Three quarks of masses 8, 15 and 15 with linear forces alone

In the 3D continuum (ħ = 1), with no exchange symmetry imposed, H = p₁²/16 + p₂²/30 + p₃²/30 + Σ rᵢⱼ. Bound the lowest energy E at zero total momentum.

Final and intermediate bounds are rounded outwards (lower ones down, upper ones up), with their coefficients rounded in the safe direction. Gaps come from the printed numbers.

1. Sharing the kinetic energy. Each of these momenta is conjugate to its pair's separation, and is squared using p₁ + p₂ + p₃ = 0:
k₁₂ = 0.6p₁ − 0.4p₂, k₁₂² = 0.6p₁² + 0.4p₂² − 0.24p₃²
k₁₃ = 0.6p₁ − 0.4p₃, k₁₃² = 0.6p₁² − 0.24p₂² + 0.4p₃²
k₂₃ = p₂/2 − p₃/2, k₂₃² = −p₁²/4 + p₂²/2 + p₃²/2
The kinetic energy is at least 0.0618k₁₂² + 0.0618k₁₃² + 0.0468k₂₃², term by term:
p₁²: 0.6·0.0618 + 0.6·0.0618 − (1/4)·0.0468 ≤ 1/16
p₂²: 0.4·0.0618 − 0.24·0.0618 + (1/2)·0.0468 ≤ 1/30
p₃²: −0.24·0.0618 + 0.4·0.0618 + (1/2)·0.0468 ≤ 1/30

2. The pairs. H is at least the sum of three pair Hamiltonians, each its ak² plus its potential. If φu > 0 and Q = r(h − ε)(φu)/φ ≥ 0, then h ≥ ε, by Barta's inequality. The polynomial u is the series solution of Q = 0, cut off and rounded down.
As 0.0618 ≥ 1/16.2, pairs 12 and 13 are each at least h/16.2, with h = −∇² + 16.2r.
ε = 14.74, φ = exp(−5.5r): Q = −ru″ − (2 − 11r)u′ + (11 − 44.99r + 16.2r²)u.
Then u = 1 + 5.5r + 12.66r² + 15.54r³ + 10.16r⁴ gives Q ≥ 0.05r + 0.055r² + 0.0866r³ + 64.747r⁴ − 205.36r⁵ + 164.59r⁶ ≥ 0, as 205.36² ≤ 4·64.747·164.59.
As 0.0468 ≥ 1/21.4, pair 23 is at least h/21.4, with h = −∇² + 21.4r.
ε = 17.5, φ = exp(−5.4r): Q = −ru″ − (2 − 10.8r)u′ + (10.8 − 46.66r + 21.4r²)u.
Then u = 1 + 5.4r + 11.6r² + 12.1r³ gives Q ≥ 0.38r + 0.076r² + 97.02r³ − 316.4r⁴ + 258.9r⁵ ≥ 0, as 316.4² ≤ 4·97.02·258.9.
So E ≥ 14.74/16.2 + 14.74/16.2 + 17.5/21.4 ≥ 2.637.

3. A Gaussian. Take ψ = exp(−(2r₁₂² + 2r₁₃² + 3r₂₃²)/2), and read its coefficients as conductances, with Laplacian
L = [4, −2, −2; −2, 5, −3; −2, −3, 5].
With node 3 grounded, its inverse is [5, 2; 2, 4]/16.
The resistances Rᵢⱼ are 5 (12), 5 (13) and 4 (23), over 16. Each component of rᵢⱼ has the variance Rᵢⱼ/2, so ⟨r⟩ = 2√(R/π) and ⟨1/r⟩ = 2/√(πR), while ⟨pᵢ²⟩ = 3Lᵢᵢ/2. The kinetic energy is (3/4)(4/8 + 5/15 + 5/15) = 7/8, and Σ⟨r⟩ = 2(√5 + √5 + √4)/√(16π) ≤ 1.8258.

4. The upper bound. Stretching that state by t gives ⟨H⟩ ≤ 7/(8t²) + 1.8258t. At t = 1, E ≤ 2.701.

Result: 2.637 ≤ E ≤ 2.701. The gap is 7.3% of the trial state's kinetic energy, (7/8)/1² = 0.875. Exact pair levels, which guided each ε, would give 2.690, and a basis of Gaussians gives 2.694 (both uncertified).

Second case. With no exchange symmetry imposed, H = p₁²/16 + p₂²/30 + p₃²/30 + Σ (rᵢⱼ − 1/(4rᵢⱼ)).

1. Sharing the kinetic energy. As in the last case.

2. The pairs.
As 0.0618 ≥ 1/16.2, pairs 12 and 13 are each at least h/16.2, with h = −∇² − 4.05/r + 16.2r.
ε = 4.38, φ = exp(−5.8r): Q = −ru″ − (2 − 11.6r)u′ + (7.55 − 38.02r + 16.2r²)u.
Then u = 1 + 3.775r + 5.711r² + 4.023r³ gives Q ≥ 0.00525r + 0.01175r² + 14.396r³ − 60.437r⁴ + 65.172r⁵ ≥ 0, as 60.437² ≤ 4·14.396·65.172.
As 0.0468 ≥ 1/21.4, pair 23 is at least h/21.4, with h = −∇² − 5.35/r + 21.4r.
ε = 1.8, φ = exp(−5.8r): Q = −ru″ − (2 − 11.6r)u′ + (6.25 − 35.44r + 21.4r²)u.
Then u = 1 + 3.12r + 3.37r² gives Q ≥ 0.01 + 0.032r + 10.07r² − 52.67r³ + 72.11r⁴ ≥ 0, as 52.67² ≤ 4·10.07·72.11.
So E ≥ 4.38/16.2 + 4.38/16.2 + 1.8/21.4 ≥ 0.624.

3. A Gaussian. Take ψ = exp(−(2r₁₂² + 2r₁₃² + 3r₂₃²)/2), and read its coefficients as conductances, with Laplacian
L = [4, −2, −2; −2, 5, −3; −2, −3, 5].
With node 3 grounded, its inverse is [5, 2; 2, 4]/16.
The resistances Rᵢⱼ are 5 (12), 5 (13) and 4 (23), over 16. The kinetic energy is (3/4)(4/8 + 5/15 + 5/15) = 7/8, Σ⟨1/r⟩ = 2√(16/π)·(1/√5 + 1/√5 + 1/√4) ≥ 6.2937, and Σ⟨r⟩ = 2(√5 + √5 + √4)/√(16π) ≤ 1.8258.

4. The upper bound. Stretching that state by t gives ⟨H⟩ ≤ 7/(8t²) + 1.8258t − 1.5734/t. At t = 0.7, E ≤ 0.817.

Result: 0.624 ≤ E ≤ 0.817. The gap is 10.8% of the trial state's kinetic energy, (7/8)/0.7² ≈ 1.79. Exact pair levels would give 0.668, and a basis of Gaussians gives 0.716 (both uncertified).